Lower bounds from spin-reflection positivity for an icosahedron in the attractive Hubbard model

The 12 sites have one orbital each, and the 30 bonds are 1–2–…–7, 8–9–10–11–12, 1–6, 1–8, 1–9, 1–12, 2–6, 2–7, 2–9, 3–7, 3–9, 3–10, 4–7, 4–10, 4–11, 5–7, 5–11, 5–12, 6–12, 8–10, 8–11 and 8–12. The Hamiltonian is H = −t Σ hᵢⱼ + U Σ nᵢ↑nᵢ↓, where hᵢⱼ = Σσ (c†ᵢσ cⱼσ + h.c.) hops along a bond. Here t = −1 and U = −4, so energies are in units of |t|.

E(N) is the lowest energy of this finite lattice model with N electrons. We certify E(14) and its even neighbours.

Bounds are rounded outwards (lower ones down, upper ones up), unless marked ≈. Differences and percentages come from the printed numbers.

Every multiplet of 14 electrons has a state with seven of each spin. Its amplitudes form a 792×792 matrix W, indexed by the up and down occupations a and b. H acts as L(W) = TW + WT + D∘W, where T is the one-body operator for seven spinless fermions, ∘ multiplies entries and D(a, b) = −4a·b. So D is minus a Gram matrix.

Replacing a Hermitian W by |W| can't raise that term and changes no other, so some lowest state has W₀ ⪰ 0 (Lieb). If W ≻ 0 and L(W) ⪰ eW, then E(14) tr(W₀W) = tr(W₀L(W)) ≥ e tr(W₀W). This matrix form of Barta's bound needs only 792×792 factorizations for 627,264 amplitudes. The one-electron levels are −2.236 (three times), −1 (five times), 2.236 (three times) and 5. W = 1 has L(W) = 2T − 28, so the lowest seven give e ≈ 2×(−10.708) − 28 = −49.416. The best determinant found gives −39.18080 and a converged Lanczos vector −41.05876. Errors below are measured from the latter, as shares of the correlation energy between the two, 1.87796.

The matrix exp(−βT) is a number-projected BCS state, and multiplying its entries by exp(−gD), a Gutzwiller factor, keeps it positive. With tr W² = 1 and δ = 10⁻⁷ added to the diagonal, the largest e and the Rayleigh quotient bracket E(14) (a dash is below −100):

β | g = 0 | g = 0.05 | g = 0.1 | g = 0.2 | g = 0.3
0.3 | [−42.5, −39.3] | [−43.2, −38.5] | [−43.9, −37.5] | [−45.1, −35.2] | [−46.2, −33.1]
0.5 | [−95, −40.51] | [−41.88, −40.52] | [−42.3, −40.0] | [−43.7, −37.9] | [−44.9, −35.4]
0.7 | [–, −40.32] | [−54, −40.88] | [−41.59, −40.84] | [−42.9, −39.3] | [−44.2, −36.8]
1.5 | [–, −39.4] | [−81, −40.44] | [−53, −40.91] | [−48.2, −40.30] | [−47.6, −38.2]
3 | [–, −39.1] | [–, −40.24] | [–, −40.80] | [–, −40.32] | [–, −38.3]
10 | [–, −39.0] | [–, −40.21] | [–, −40.77] | [–, −40.32] | [–, −38.3]

The best lower bound here, at β = 0.7 and g = 0.1, errs by 28%, and the best upper bound, at β = 1.5 and g = 0.1, by 7.9%. The latter state's own lower bound is worse than that of W = 1. Lanczos vectors grown from W = 1 needn't be positive, so δ is tuned for their lower bounds.

steps | least eigenvalue of W | δ | E(14) ≥ | error | E(14) ≤ | error
4 | −0.01 | 0.03 | −43.36 | 123% | −39.313 | 93%
8 | −0.001 | 0.01 | −41.98 | 49% | −41.025 | 1.8%
12 | −2×10⁻⁴ | 0.003 | −42.65 | 85% | −41.0575 | 0.067%
16 | 6×10⁻⁵ | 10⁻⁴ | −41.139 | 4.3% | −41.05875 | 0.00053%

After 52 Lanczos steps, W's eigenvalues begin 0.387, 0.387, 0.387, 0.387 and 0.387. With δ = 10⁻⁷ it proves −41.05879 ≤ E(14) ≤ −41.05876, in 3.0 s. Other sectors go the same way.

N | size of W | free electrons | E(N) ≥ | E(N) ≤ | E(N) − E(N − 2)
8 | 495 | −15.416 | −24.6908 | −24.6907 | –
10 | 792 | −17.416 | −30.3109 | −30.3108 | [−5.6202, −5.6200]
12 | 924 | −19.416 | −35.7690 | −35.7689 | [−5.4582, −5.4580]
14 | 792 | −21.416 | −41.0588 | −41.0587 | [−5.2899, −5.2897]
16 | 495 | −23.416 | −46.1927 | −46.1926 | [−5.1340, −5.1338]
18 | 220 | −18.944 | −47.8323 | −47.8322 | [−1.6397, −1.6395]

So at N = 14 the next pair costs 0.1557 to 0.1561 more than the last, against 0.000 for free electrons.